Is there a complete gap above band 2 of a square lattice with plane group p4?

An atom in the infinite continuum has H = −∇² + V with

V = (cos x + cos y) + 2 cos x cos y + 0.5 [cos(3x + y) + cos(x − 3y)].

Lengths are in units of a/2π and energies of (2πħ/a)²/2m, for a square of side a. Reciprocal vectors G = (h, j) have integer entries, and |G|² = h² + j². Bound Δ = min E₃(k) − max E₂(k), over the whole Brillouin zone of the primitive cell.

Bounds are rounded outwards (lower ones down, upper ones up), and squared distances are rounded up. Percentages and bounds on Δ come from the printed numbers, unless marked “before rounding” or “by slope”.

Term by term V ≥ −(1×2 + 2×1 + 0.5×2) = −5, and subdividing the cell proves V ≥ v = −3.01. Treated as separate oscillators (uncertified), the wells give Δ ≈ 0.70.

well at (in units of π) | per primitive cell | V | curvatures κ | quanta √(2κ) | lowest level
(0, 1) | 2 | −3.00 | 6.00, 8.00 | 3.46, 4.00 | 0.73
(0.82, 0.55) | 4 | −1.67 | 3.55, 6.26 | 2.66, 3.54 | 1.43

Symmetry and time reversal leave 1/4 of the zone, a triangle with corners Γ = (0, 0), M = (1/2, 1/2) and M′ = (1/2, −1/2), where |k|² ≤ 1/2. Plane waves up to a cutoff give upper bounds. On the rest H(k) ≥ d(G) = (|G| − |k|max)² − 3.01. If every d exceeds 0.7, subtracting Σ V|G⟩⟨G|V/(d − 0.7) over them (Schur) gives a lower matrix, whose levels below 0.7 are lower bounds at every k. Where a coarse search puts the edges, the two matrices give:

G² up to | waves | least d | E₂ at Γ | E₃ at M
2 | 9 | (√4 − 0.707)² − 3.01 ≈ −1.3 | ≤ 0.001, no lower bound | ≤ −0.013, no lower bound
5 | 21 | (√8 − 0.707)² − 3.01 ≈ 1.5 | [−0.379, −0.210] | [−0.227, −0.047]
13 | 45 | (√16 − 0.707)² − 3.01 ≈ 7.8 | [−0.251, −0.239] | [−0.0869, −0.0787]
29 | 97 | (√32 − 0.707)² − 3.01 ≈ 21.5 | [−0.244562, −0.244550] | [−0.083881, −0.083858]

With 97 waves, the symmetry points and corners show that Δ ≤ −0.083 + 0.245 = 0.162:

k | levels for V = 0 | lower bands, roughly | E₂ | E₃
Γ | 0, 1 (×4) | −0.67 | [−0.245, −0.244] | [0.561, 0.562]
X = (1/2, 0) | 1/4 (×2), 5/4 (×4) | −0.54 | [−0.437, −0.436] | [0.385, 0.386]
M | 1/2 (×4) | −0.43 | [−0.430, −0.429] | [−0.084, −0.083]

In between, use that H(k) − |k|² is affine in k. Cut the domain into six cells and freeze the two lowest states of each centre. Their top Ritz value is at least E₂ and convex in k, so the corners prove E₂ ≤ −0.176:

corners | top Ritz value there
Γ, (1/4, 0), (1/4, −1/4) | −0.176, −0.290, −0.306
Γ, (1/4, 1/4), (1/4, 0) | −0.176, −0.306, −0.290
(1/4, −1/4), (1/2, 0), M′ | −0.308, −0.356, −0.334
(1/4, 0), (1/4, 1/4), (1/2, 0) | −0.303, −0.288, −0.400
(1/4, 0), (1/2, 0), (1/4, −1/4) | −0.303, −0.400, −0.288
(1/4, 1/4), M, (1/2, 0) | −0.308, −0.334, −0.356

For E₃, cut the domain afresh, and in each cell add to the lower matrix a large multiple of the projector on the centre's two lowest states. That has rank two, so the least eigenvalue μ is still at most E₃. For any point c, μ − |k − c|² is concave in k, so its least value at the corners bounds the whole cell. With rounded entries this gives E₃ ≥ −0.134:

corners | μ there | c | squared distance to c | least difference
Γ, (1/4, 1/4), (1/2, 0) | 0.453, 0.179, 0.326 | (1/4, 1/4) | 0.125, 0, 0.125 | 0.179
Γ, (1/2, 0), (1/4, −1/4) | 0.454, 0.323, 0.178 | (1/4, −1/4) | 0.125, 0.125, 0 | 0.178
(1/4, −1/4), (1/2, −1/4), M′ | 0.178, 0.072, −0.134 | M′ | 0.125, 0.063, 0 | −0.134
(1/4, −1/4), (1/2, 0), (1/2, −1/4) | 0.147, 0.375, 0.087 | (1/2, −1/4) | 0.063, 0.063, 0 | 0.084
(1/4, 1/4), (1/2, 1/4), (1/2, 0) | 0.147, 0.087, 0.377 | (1/2, 1/4) | 0.063, 0, 0.063 | 0.084
(1/4, 1/4), M, (1/2, 1/4) | 0.177, −0.134, 0.072 | M | 0.125, 0, 0.063 | −0.134

Conversely, E₂ ≥ −0.244562 at Γ and E₃ ≤ −0.083858 at M′, so Δ ≤ 0.160704. The slack is the distance to that, as a share of its size. Now bisect the worst cell repeatedly, each half keeping its parent's bound if that is better. Here the corner values and distances aren't rounded. For comparison, the last column uses only that √(E + 3.01) has slope at most 1 in k, with at least as many cells.

cells | max E₂ ≤ | min E₃ ≥ | Δ ≥ | slack | time | Δ ≥, by slope
1 + 1 | −0.047 | −0.442 | −0.395 | 346% | 11 ms | −2.889
6 + 6 | −0.176 | −0.134 | 0.042 | 74% | 71 ms | −1.102
24 + 24 | −0.24439 | −0.08407 | 0.16032 | 0.24% | 0.3 s | −0.338
100 + 100 | −0.244550 | −0.083881 | 0.160669 | 0.022% | 1.3 s | 0.001

So 0.160669 ≤ Δ ≤ 0.160704, and the gap is complete. Before rounding, the cutoff's uncertainty in the two levels behind the upper bound makes up nearly all of this interval. Discarding the cells whose bounds rule them out puts the maximum within 0.0056 of Γ and the minimum within 0.004 of M′, up to symmetry, so the gap is indirect. The oscillator estimate is about 4.4 times the gap.

The same proof at other depths gives:

V scaled by | max E₂ | min E₃ | Δ
0.25 | [0.732, 0.733] | [0.369, 0.370] | [−0.364, −0.362]
0.5 | [0.432, 0.433] | [0.228, 0.229] | [−0.205, −0.203]
0.75 | [0.105, 0.106] | [0.077, 0.078] | [−0.029, −0.027]
1 | [−0.244562, −0.244550] | [−0.083881, −0.083858] | [0.160669, 0.160704]

The gap opens between 0.75 and 1 times this depth.